The terms of spin 5/2 of g¹¹ with Coulomb repulsion on a sphere: a test of Hund's first rule by pair counting

Eleven electrons occupy the 18 states of one l = 4 shell, without spin–orbit coupling. With n_λ the number of pairs of orbital angular momentum λ,
H = 100 n₀ + 17 n₁ + 20 n₂ − 7 n₃ − n₄ − 17 n₅ − 6 n₆ − 18 n₇ + 20 n₈,
scaled and rounded from Coulomb repulsion on a sphere's surface, less its monopole part. Bound E, the lowest of the 58 terms of spin 5/2, and compare it with the term that Hund's rules pick.

Bounds are rounded outwards (lower ones down, upper ones up), the certificate's collected terms down, and the distance to Hund's term up. Gaps and percentages come from the printed numbers.

Hund's term ⁸K occurs once and contains the determinant with m = 4, …, −4 up and m = 4, 3 down. That has n₀ = 2/9, n₁ = 11/3, n₂ = 10/9, n₃ = 77/9, n₄ = 2, n₅ = 121/9, n₆ = 26/9, n₇ = 58/3 and n₈ = 34/9, so E(⁸K) ≈ −473.44. Likewise m = 4, 3, 2, 1, 0, −1, −2, −3 up and m = 4, 3, 2 down is a ⁶R state with n₀ = 2/9, n₁ = 3, n₂ = 10/9, n₃ = 700/99, n₄ ≈ 2.34, n₅ ≈ 12.50, n₆ = 412/99, n₇ ≈ 18.93 and n₈ ≈ 5.66, so, from the unrounded numbers, E ≤ −421.3.

Minimizing ⟨H⟩ over mean n_λ ≥ 0, under conditions that every state obeys, bounds E from below. Of the 55 pairs, spin 5/2 makes Y = n₁ + n₃ + n₅ + n₇ = S(S + 1)/2 + 3·11·9/8 = 83/2 triplets. So E ≥ −828.0, at n₆ = 27/2 and n₇ = 83/2. The squares of the charge and spin multipoles of rank k ≤ 8 can't be negative: G_k = 11 + 2 Σ R_k n_λ ≥ 0 and G′_k = 33 + 2 (Σ_(λ odd) − 3 Σ_(λ even)) R_k n_λ ≥ 0, with the 6j symbol R_k = 9(−1)^λ{4 4 λ; 4 4 k}. The seven holes form pairs too. In a channel of w = 2λ + 1 (singlet) or 3(2λ + 1) (triplet) states, reordering the operators counts h_λ = n_λ + w(1 − 2·11/18) ≥ 0 of them, so n₀ ≥ 2/9, n₁ ≥ 2, n₂ ≥ 10/9, n₃ ≥ 14/3, n₄ ≥ 2, n₅ ≥ 22/3, n₆ ≥ 26/9, n₇ ≥ 10 and n₈ ≥ 34/9. With v particles unpaired (the seniority), the quasi-spin Casimir gives n₀ = (11 − v)(9 − v)/36. The levels divide into 12 with v = 5 and 46 with v = 7, so n₀ ≤ 2/3.

Each step imposes the violated condition that raises the bound most. Only the closest runners-up are named, and bounds come from the unrounded minima.
1. G₂ = 11 + (1540 n₀ + 1309 n₁ + 883 n₂ + 334 n₃ − 230 n₄ − 665 n₅ − 791 n₆ − 392 n₇ + 784 n₈)/770 is −24.0 there. Imposing G₂ ≥ 0 gives E ≥ −595.4, at n₃ ≈ 15.02, n₄ = 27/2 and n₇ ≈ 26.48. In its place, n₈ ≥ 34/9 would give −729.8, n₁ ≥ 2 would give −758.0 and n₃ ≥ 14/3 would give −776.7.
2. G₄ = 11 + (2002 n₀ + 1001 n₁ − 299 n₂ − 949 n₃ − 467 n₄ + 581 n₅ + 721 n₆ − 784 n₇ + 196 n₈)/1001 is −30.3 there. Imposing G₄ ≥ 0 gives E ≥ −484.9, at n₁ ≈ 0.230, n₃ ≈ 29.38, n₅ = 107/9 and n₆ = 27/2. In its place, n₅ ≥ 22/3 would give −557.7, G′₇ (which was −14) would give −573.5 and n₈ ≥ 34/9 would give −574.1.
3. Imposing n₀ ≥ 2/9 gives E ≥ −470.9, at n₀ = 2/9, n₃ ≈ 29.24, n₅ ≈ 11.96, n₆ = 239/18 and n₇ ≈ 0.301. In its place, n₈ ≥ 34/9 would give −474.5.
4. Imposing n₈ ≥ 34/9 gives E ≥ −460.4, at n₀ = 2/9, n₃ ≈ 21.22, n₅ ≈ 12.45, n₆ = 19/2, n₇ ≈ 7.83 and n₈ = 34/9. In its place, G₈ (which was −4.0) would give −464.9.
5. Imposing n₂ ≥ 10/9 gives E ≥ −456.9, at n₀ = 2/9, n₂ = 10/9, n₃ ≈ 18.86, n₅ ≈ 12.99, n₆ = 151/18, n₇ ≈ 9.64 and n₈ = 34/9. In its place, G₇ (which was −15) would give −458.1.
6. G₇ = 11 − (1430 n₀ − 572 n₁ − 364 n₂ + 728 n₃ − 560 n₄ + 260 n₅ − 76 n₆ + 13 n₇ − n₈)/715 is −12.1 there. Imposing G₇ ≥ 0 gives E ≥ −455.0, at n₀ = 2/9, n₁ ≈ 2.77, n₂ = 10/9, n₃ ≈ 10.64, n₅ ≈ 8.38, n₆ = 151/18, n₇ ≈ 19.72 and n₈ = 34/9. In its place, n₄ ≥ 2 would give −455.5.
7. Imposing n₄ ≥ 2 gives E ≥ −453.9, at n₀ = 2/9, n₁ ≈ 2.38, n₂ = 10/9, n₃ ≈ 10.88, n₄ = 2, n₅ ≈ 10.66, n₆ = 115/18, n₇ ≈ 17.58 and n₈ = 34/9. In its place, G′₄ (which was −5.6) would give −454.4.
Now all 26 hold. For a certificate, subtract the conditions with rounded multipliers, collect terms, and give all 55 pairs the lowest coefficient:
H ≥ H − 12.533 G₂ − 4.0307 G₄ − 63.222 h₀ − 2.4936 h₈ − 2.7978 h₂ − 0.15278 G₇ − 0.54883 h₄ + 12.415 (Y − 83/2)
≥ −671.428 + 3.956 n₀ + 3.955 n₁ + 3.956 n₂ + 3.955 n₃ + 3.955 n₄ + 3.955 n₅ + 3.955 n₆ + 3.955 n₇ + 3.956 n₈
≥ −671.428 + 55·3.955 ≥ −454.0. The unrounded certificate, which isn't printed, proves the stronger −453.9.

The best S = 5/2 vector in 62 determinants, with n_λ ≈ 0.26, 3.54, 1.46, 8.00, 3.00, 12.44, 4.96, 17.52, 3.83, gives E ≤ −423.4. Its excess of 30.6 over −454.0 comes from the certificate's terms (multiplier times value in the unrounded state), led by 4.0307·3.46 for G₄ (46%), 12.533·0.928 for G₂ (38%), 63.222·0.0407 for h₀ (8%) and 2.7978·0.345 for h₂ (3%). The linear program (4 ms) leaves a gap of 61% of 50.1, that vector's distance to ⁸K. For O cubic in the fermion operators, O†O + OO† ≥ 0 has no three-body part. These T1 and T2 conditions (0.1 s) raise the bound to −440.3 (gap 34%).
So 33.1 ≤ E − E(⁸K) ≤ 50.1, with the lower bound from the run with T1 and T2, whose own certificate isn't printed. The terms of spin 5/2 obey Hund's first rule, as is proved from step 3 on.

Lower and upper bounds on the lowest term of each spin, measured from ⁸K:
S | how many | linear program | + T1, T2 | at most
7/2 | 4 | −23.9 | −16.1 | 0.0
5/2 | 58 | 19.5 | 33.1 | 50.1
3/2 | 266 | 50.9 | 69.0 | 88.6
1/2 | 400 | 70.2 | 91.7 | 111.7
The ground state has S = 7/2, and a change of spin costs at least 33.1.